Density-matrix conditions for 4-aminobenzaldehyde in the Hubbard model

The molecule is C₇H₇NO, with the SMILES Nc1ccc(C=O)cc1. Its nine heavy atoms, numbered in that order, have one π orbital each, and the nine bonds are 1–2–…–7, 8–9, 2–9 and 5–8. The Hamiltonian is H = −t Σ hᵢⱼ + Σ εᵢnᵢ + U Σ nᵢ↑nᵢ↓, where hᵢⱼ = Σσ (c†ᵢσ cⱼσ + h.c.) hops along a bond. Here t = 1 and U = 1.5, so energies are in units of t. The site energy εᵢ is −2.25 on nitrogen 1, −1 on oxygen 7, and 0 elsewhere.

We bound E₀, the lowest energy of this finite lattice model with 10 π electrons and any spin, by minimizing ⟨H⟩ under conditions that every two-electron density matrix obeys. The dual solutions are verified in interval arithmetic.

Bounds are rounded outwards (lower ones down, upper ones up). Gaps, gains and their percentages come from the printed numbers.

The Hückel levels are −2.778, −2.105, −1.546, −1, −0.830, 0.436, 1, 1.423 and 2.149, so 10 free electrons close a shell below a gap of 1.266. The best determinant found gives E₀ ≤ −11.9869 and a Lanczos vector of spin 0 over 15,876 determinants gives E₀ ≤ −12.2783, a correlation energy of 0.2914.

Averaged over spin rotations and the symmetry (3↔9, 4↔8), the one- and two-electron density matrices have 990 distinct entries, which fix ⟨H⟩ and are tied by ⟨Σnᵢ⟩ = 10 and ⟨c†c(Σnᵢ − 10)⟩ = 0. Condition D asks for ⟨A†A⟩ ≥ 0 for every combination A of products cc, which gives blocks of 45 singlet and 36 triplet pairs. Alone, it lets all 45 electron pairs take the ground state of two electrons with the one-body terms divided by 9. That energy is at least −0.5481 for a singlet and −0.5426 for a triplet, so E₀ ≥ 45×(−0.5481) = −24.6645. This puts 7.20 electrons in one orbital.

Q does the same for c†c†, and G for c†c less a constant, with 81 charge and 81 spin operators. T1 and T2 ask for ⟨A†A + AA†⟩ ≥ 0 with A made of ccc or of c†cc, in which three-electron terms cancel. Here their terms lie on at most two atoms or on one of the 11 connected triples. Symmetry splits the blocks further.

conditions | largest block | seconds | E₀ ≥ | gap/correlation energy
DQ | 31 | 1.5 | −12.955 | 232%
DG | 53 | 3.1 | −12.3559 | 27%
DQG | 53 | 3.7 | −12.3277 | 17%
DQG + T1 | 58 | 4.5 | −12.3126 | 12%
DQG + T2 terms within a bond | 53 | 3.7 | −12.3277 | 17%
DQG + T2 terms on any two atoms | 145 | 5.8 | −12.3120 | 12%
DQG + T1 + T2 | 181 | 12 | −12.2939 | 5.4%

The optima found violate the missing conditions by these lowest eigenvalues, for A with a unit vector of coefficients over distinct products of spin orbitals.

optimum | Q (singlet, triplet) | G (charge, spin) | T1 (spin ½, 3/2) | T2 (spin ½, 3/2)
D | −3.9, −3.9 | −17, −29 | −3.5, −2.0 | −17, −17
DQ | imposed | −0.22, −0.22 | −0.058, −0.024 | −0.23, −0.16
DG | −0.031, −0.0036 | imposed | −0.012, ≥ 0 | −0.019, −0.0043
DQG | imposed | imposed | −0.0029, ≈ 0 | −0.0054, −0.0037
DQG + T1 | imposed | imposed | imposed | −0.0038, −0.0037

A most violated T2 operator at the DQG optimum has 22%, 74% and 4% of its weight on one, two and three atoms. Of the 0.0338 that T1 and T2 gain together, T1 alone brings 45% and T2 within bonds 0%. Taking one block out of DQG lowers its unrounded bound by 0.148 for G's spin block, 0.046 for G's charge block, 0.018 for Q's singlets, 0.011 for D's singlets and 0.002 for Q's triplets, and by under 0.001 for D's triplets. Some of the uncertified optimal moments compare with the symmetry-averaged trial state's as follows.

moment | DQ | DQG | all five | trial state
⟨n₁⟩ | 1.869 | 1.867 | 1.865 | 1.867
⟨n₂⟩ | 0.955 | 0.933 | 0.931 | 0.930
⟨n₃⟩ | 1.031 | 1.034 | 1.035 | 1.036
⟨n₄⟩ | 0.985 | 0.978 | 0.979 | 0.978
⟨n₅⟩ | 1.027 | 1.032 | 1.032 | 1.033
⟨n₁↑n₁↓⟩ | 0.869 | 0.869 | 0.868 | 0.870
⟨n₂↑n₂↓⟩ | 0.104 | 0.169 | 0.174 | 0.176
⟨n₃↑n₃↓⟩ | 0.136 | 0.210 | 0.215 | 0.218
⟨n₄↑n₄↓⟩ | 0.115 | 0.178 | 0.185 | 0.188
⟨n₅↑n₅↓⟩ | 0.136 | 0.212 | 0.223 | 0.228
⟨h₁₂⟩ | 0.710 | 0.730 | 0.735 | 0.734
⟨h₂₃⟩ | 1.157 | 1.181 | 1.182 | 1.184
⟨h₃₄⟩ | 1.330 | 1.348 | 1.354 | 1.358
⟨h₄₅⟩ | 1.132 | 1.143 | 1.151 | 1.153
⟨h₅₆⟩ | 0.809 | 0.884 | 0.878 | 0.873
⟨S₁·S₂⟩ | −0.075 | −0.053 | −0.055 | −0.053
⟨S₂·S₃⟩ | −0.334 | −0.189 | −0.180 | −0.178
⟨S₃·S₄⟩ | −0.425 | −0.244 | −0.242 | −0.241
⟨S₄·S₅⟩ | −0.322 | −0.176 | −0.172 | −0.168
natural occupation 4 | 1.950 | 1.958 | 1.962 | 1.964
natural occupation 5 | 1.950 | 1.956 | 1.961 | 1.963
natural occupation 6 | 0.052 | 0.048 | 0.046 | 0.041
natural occupation 7 | 0.049 | 0.042 | 0.038 | 0.036

As the electron number N varies, the first three rungs give these lower bounds.

N | best determinant | trial spin | E₀ ≤ | DQ | DG | DQG | last gap/correlation energy
8 | −11.898 | 0 | −12.233 | −12.882 | −12.355 | −12.290 | 17%
9 | −12.069 | 1/2 | −12.355 | −13.044 | −12.498 | −12.435 | 28%
10 | −11.9869 | 0 | −12.2783 | −12.955 | −12.3559 | −12.3277 | 17%
11 | −10.810 | 1/2 | −11.043 | −11.604 | −11.219 | −11.110 | 29%
12 | −9.298 | 0 | −9.548 | −9.998 | −9.713 | −9.594 | 18%